17 + 1 + 4 unequal charges on the sphere S² with the Coulomb repulsion 1/r

22 classical particles lie on the unit sphere in ℝ³: 17 of kind A with charge q = 1, 1 of kind B with charge q = 3 and 4 of kind C with charge q = 6. A pair at chord distance r has the energy qq′ times 1/r. Enclose the lowest total energy E₀.

Bounds are rounded outwards (lower ones down, upper ones up). Unless stated otherwise, gaps come from the printed bounds.

With t = x·y = 1 − r²/2, two unit charges have f(t) = 1/(2 − 2t)^(1/2). The zonal polynomials of S² are P₁ = t, P₂ = (3t² − 1)/2, P₃ = (5t³ − 3t)/2, P₄ = (35t⁴ − 30t² + 3)/8, … By the addition theorem, Σ_ij z_i z_j P_k(t_ij) ≥ 0 for any weights z.

First take z = q. Then any h = Σ c_k P_k ≤ f with c₁, c₂, … ≥ 0 gives E₀ ≥ [1936c₀ − 170h(1)]/2, as Σq = 44 and Σq² = 170. That is the Delsarte–Yudin problem for M = 968/85 ≈ 11.388 equal particles. If their low multipoles vanished, a particle's partners would have Σ t^j = M⟨t^j⟩ − 1, with the uniform average ⟨t^j⟩, that is −1, 2.7961, −1, 1.2776, −1, … The best h of degree m touches f at the nodes t of their Gauss or Radau rule, with weights w, and proves 85 Σ w f. The table uses the unrounded t and w.
m | t (w) | f(t) | lower bound
1 | −0.096 (10.39) | 0.6753 | 596.3
2 | −1 (2.51), 0.191 (7.88) | 0.5000, 0.7863 | 633.2
3 | −0.647 (4.8), 0.376 (5.59) | 0.5510, 0.8951 | 650.0
4 | −1 (0.89), −0.470 (4.63), 0.425 (4.87) | 0.5000, 0.5831, 0.9326 | 653.1

A single h touches f at the same t for all pairs, whatever their charges. Instead give pairs of the kinds a and b their own h_ab = c_ab + Σ G_k[a, b] P_k ≤ f. If the matrices G_k are positive semidefinite, each multipole term T_k = ½ Σ_ij q_i q_j G_k[a_i, a_j] P_k(t_ij) is nonnegative, and E is a constant plus Σ_pairs qq′(f − h_ab) + Σ T_k. A certificate of degree 3, checked in interval arithmetic, is
h_AA = 0.8243 + 0.584 P₁ + 0.346 P₂ + 0.197 P₃
h_AB = 0.824 + 0.544 P₁ + 0.298 P₂ + 0.136 P₃
h_AC = 0.8146 + 0.493 P₁ + 0.237 P₂ + 0.085 P₃
h_BC = 0.8043 + 0.459 P₁ + 0.204 P₂ + 0.059 P₃
h_CC = 0.7881 + 0.417 P₁ + 0.163 P₂ + 0.037 P₃
The lone B has no pair of its own, and G_k[B, B] = 0.508, 0.257, 0.095. The G_k pass an exact positivity test, with determinants 5.7×10⁻⁷, 7.3×10⁻⁸, 5.1×10⁻⁸. The constant is qq′c_ab for each pair, less ½q² Σ_k G_k[a, a] for each particle:
E₀ ≥ 136 × 0.8243 + 51 × 0.824 + 408 × 0.8146 + 72 × 0.8043 + 216 × 0.7881 − 8.5 × 1.127 − 4.5 × 0.86 − 72 × 0.617 = 656.7513.

Semidefinite programs give the best certificates. The middle columns are the dual optimum's nearest shell with at least 0.05 partners, as t (partners), and are uncertified.
degree | A around A | A around B | A around C | B around C | C around C | lower bound | seconds
1 | 0.04 (16) | −0.007 (17) | −0.081 (17) | −0.134 (1) | −0.217 (3) | 597.8 | 0.1
2 | 0.381 (13.15) | 0.315 (13.7) | 0.209 (11.78) | 0.127 (0.72) | −0.005 (2.66) | 636.5 | 0.2
3 | 0.616 (8.8) | 0.532 (8.1) | 0.387 (8.83) | 0.276 (0.64) | 0.093 (2.01) | 656.9 | 0.2
5 | 0.771 (5.1) | 0.657 (4.88) | 0.456 (8.25) | 0.306 (0.66) | 0.044 (1.87) | 666.64 | 0.4
8 | 0.815 (2.67) | 0.688 (4.74) | 0.543 (7.99) | 0.324 (0.5) | −0.291 (2.83) | 669.889 | 0.6
13 | 0.812 (2.64) | 0.696 (4.67) | 0.55 (7.77) | 0.345 (0.42) | −0.283 (2.81) | 669.999 | 1.1
22 | 0.813 (2.64) | 0.697 (4.66) | 0.55 (7.77) | 0.345 (0.42) | −0.282 (2.8) | 670.001 | 2.2

The best of 800 numerical descents (point group Cs) has its nearest pairs in these ranges (up to four in a row).
pairs | t (partners) | energy of all such pairs
A around A | 0.84 to 0.71 (2.94), 0.6 (0.12), 0.53 (0.24), 0.44 to 0.4 (0.47) | 113.017
A around B | 0.69 (4), 0.31 (2), 0.13 to 0.1 (4), −0.4 (2) | 41.097
A around C | 0.6 to 0.54 (6.5), 0.43 (0.5), 0.36 (0.25), 0.13 to 0.04 (2.75) | 329.924
B around C | 0.38 (0.5), −0.61 (0.5) | 52.315
C around C | −0.21 to −0.25 (2.5), −0.71 (0.5) | 133.988
So 670.001 ≤ E₀ ≤ 670.341. Relative to the correlation energy (the 212.7 saved over random positions), the gap is 8.1% with a single h of degree 4, and with matrices 34% at degree 1, 16% at 2, 6.3% at 3, 1.7% at 5, 0.21% at 8, 0.16% at 13 and 0.16% at 22.

From unrounded values, the last gap comes from f − h on AC pairs (21%), f − h on AA pairs (17%), T₉ (13%), T₈ (8%) and other terms, each no larger (41% in all). In the degree-22 certificate, the top eigenvectors of G₁, G₂, …, times the charges, weight a C 4.69, 3.52, 2.23, 0.99, −0.1, −0.94, −1.39, −1.35 times as much as an A, against the charge ratio 6.